The hyperfine ground state of a vacancy with 15 nuclei

A spin 1, S₁, has H = Σ A S₁·I (model values, MHz) with 6 × ¹⁴N (I = 1, A = 50), 6 × ¹⁴N (I = 1, A = 2) and 3 × ¹⁴N (I = 1, A = −3). Bound the lowest energy E₀.

Bounds are rounded outwards (lower ones down, upper ones up), term by term in the sums for δ. Errors come from the printed bounds.

E₀ is at least the sum of the minima of H's parts, and for spins a ≤ b a dot product lies between −a(b+1) and ab. Nucleus by nucleus, E₀ ≥ −6×50×1×(1 + 1) − 6×2×1×(1 + 1) − 3×3×1×1 = −633.

Call the groups' total spins S₂ to S₄. A star of bonds has no sign problem, so by Perron–Frobenius the ground state has each at its largest size, K = 6×1 = 6 for S₂, 6×1 = 6 for S₃ and 3×1 = 3 for S₄. Lieb–Mattis gives its total spin, S = |6 + 6 − 3 − 1| = 8. The collinear state gives E₀ ≤ −1×(50×6 + 2×6 + 3×3) = −321, and group by group E₀ ≥ −50×1×(6 + 1) − 2×1×(6 + 1) − 3×1×3 = −373.

Slice the couplings into nested layers, each with one coupling to a sum of spins S(…):
  48 S₁·S₂ ≥ −48×1×(6 + 1) = −336
  2 S₁·S(2,3) ≥ −2×1×(12 + 1) = −26
  −3 S₁·S₄ ≥ −3×1×3 = −9
So E₀ ≥ −371.

The negative couplings give at least −9, and the positive ones can be treated better. Split S₁ into 2 spins 1/2, and minimize each alone. For spin 1/2 and A > 0 the ground state has every group up and the central spin down, mixed with single flip-flops. Its energy is −ΣAK/2 − δ, where the secular equation reads δ = Σ A²K/(2ΣAK + 2δ − A). Here 2ΣAK = 624 and A²K = 50²×6 = 15000, 2²×6 = 24. The right side falls with δ, so upper and lower bounds alternate, starting from half the largest A:
  δ ≤ 25 gives δ ≥ 15000/624 + 24/672 ≥ 24.03 + 0.03 = 24.06
  δ ≥ 24.06 gives δ ≤ 15000/622.12 + 24/670.12 ≤ 24.12 + 0.04 = 24.16
So E₀ ≥ −9 − 2×(624/4 + 24.16) = −369.32.

From above, couple spins of sizes a and b to c (a ⊗ b → c), step by step. In a coupled state Sᵢ acts as gᵢS(X) (projection theorem), with g = 1 at first. Joining X to Y adds the energy G times the product S(X)·S(Y), where G = Σ A gᵢgⱼ over the bonds between them:
  S₁ with S₂, 1 ⊗ 6 → 5: product (30 − 2 − 42)/2 = −7, G = 50, energy −350; g scales by (2 − 7)/30 = −1/6 and 7/6.
  S(1,2) with S₃, 5 ⊗ 6 → 11: product (132 − 30 − 42)/2 = 30, G = 2×(−1/6) = −1/3, energy −10; g scales by (30 + 30)/132 = 5/11 and 6/11.
  S(1,2,3) with S₄, 11 ⊗ 3 → 8: product (72 − 132 − 12)/2 = −36, G = −3×(−5/66) = 5/22, energy −90/11.
So E₀ ≤ −350 − 10 − 90/11 = −4050/11, with S = 8.

Diagonalizing 105 states certifies −368.71 ≤ E₀ ≤ −368.70 MHz. Measured from the upper end, and relative to the 47.7 that it gains below the collinear state, the errors are 554% for nuclei, 9.0% for groups, 4.8% for layers, 1.3% for δ and 1.1% for the coupled state. At total Sᶻ = 8, ⟨Sᶻ⟩ ≈ −0.801 for S₁, 5.510 for S₂, 5.910 for S₃ and −2.618 for S₄, which add up to it apart from rounding.